The hyperfine ground state of an organic radical with 12 nuclei

A spin 1/2, S₁, has H = Σ A S₁·I (model values, MHz) with 4 × ¹H (I = 1/2, A = 15), 4 × ¹³C (I = 1/2, A = 10) and 4 × ¹³C (I = 1/2, A = −50). Bound the lowest energy E₀.

Bounds are rounded outwards (lower ones down, upper ones up), term by term in the sums for δ. Errors come from the printed bounds.

E₀ is at least the sum of the minima of H's parts, and for spins a ≤ b a dot product lies between −a(b+1) and ab. Nucleus by nucleus, E₀ ≥ −4×15×(1/2)×(1/2 + 1) − 4×10×(1/2)×(1/2 + 1) − 4×50×(1/2)×(1/2) = −125.

Call the groups' total spins S₂ to S₄. A star of bonds has no sign problem, so by Perron–Frobenius the ground state has each at its largest size, K = 4×1/2 = 2 for S₂, 4×1/2 = 2 for S₃ and 4×1/2 = 2 for S₄. Lieb–Mattis gives its total spin, S = |2 + 2 − 2 − 1/2| = 3/2. The collinear state gives E₀ ≤ −(1/2)×(15×2 + 10×2 + 50×2) = −75, and group by group E₀ ≥ −15×(1/2)×(2 + 1) − 10×(1/2)×(2 + 1) − 50×(1/2)×2 = −87.5.

Slice the couplings into nested layers, each with one coupling to a sum of spins S(…):
  5 S₁·S₂ ≥ −5×(1/2)×(2 + 1) = −7.5
  10 S₁·S(2,3) ≥ −10×(1/2)×(4 + 1) = −25
  −50 S₁·S₄ ≥ −50×(1/2)×2 = −50
So E₀ ≥ −82.5.

The negative couplings give at least −50, and the positive ones can be treated better. For spin 1/2 and A > 0 the ground state has every group up and the central spin down, mixed with single flip-flops. Its energy is −ΣAK/2 − δ, where the secular equation reads δ = Σ A²K/(2ΣAK + 2δ − A). Here 2ΣAK = 100 and A²K = 15²×2 = 450, 10²×2 = 200. The right side falls with δ, so upper and lower bounds alternate, starting from half the largest A:
  δ ≤ 7.5 gives δ ≥ 450/100 + 200/105 ≥ 4.5 + 1.904 = 6.404
  δ ≥ 6.404 gives δ ≤ 450/97.808 + 200/102.808 ≤ 4.601 + 1.946 = 6.547
  δ ≤ 6.547 gives δ ≥ 450/98.094 + 200/103.094 ≥ 4.5874 + 1.9399 = 6.5273
  δ ≥ 6.5273 gives δ ≤ 450/98.0546 + 200/103.0546 ≤ 4.5893 + 1.9408 = 6.5301
So E₀ ≥ −50 − (100/4 + 6.5301) = −81.5301.

From above, couple spins of sizes a and b to c (a ⊗ b → c), step by step. In a coupled state Sᵢ acts as gᵢS(X) (projection theorem), with g = 1 at first. Joining X to Y adds the energy G times the product S(X)·S(Y), where G = Σ A gᵢgⱼ over the bonds between them:
  Align S(1,4) to 5/2: g = 1/5 for spin 1/2 and 4/5 for spin 2, inner bonds −50×1 = −50.
  Align S(2,3) to 4: g = 1/2.
  S(1,4) with S(2,3), 5/2 ⊗ 4 → 3/2: product (3.75 − 8.75 − 20)/2 = −12.5, G = 15×(1/5)×(1/2) + 10×(1/5)×(1/2) = 2.5, energy −31.25.
So E₀ ≤ −50 − 31.25 = −81.25, with S = 3/2.

Diagonalizing 33 states certifies −81.404 ≤ E₀ ≤ −81.403 MHz. Measured from the upper end, and relative to the 6.403 that it gains below the collinear state, the errors are 681% for nuclei, 95.2% for groups, 17% for layers, 2.0% for δ and 2.4% for the coupled state. At total Sᶻ = 3/2, ⟨Sᶻ⟩ ≈ −0.296 for S₁, 1.410 for S₂, 1.575 for S₃ and −1.190 for S₄, which add up to it apart from rounding.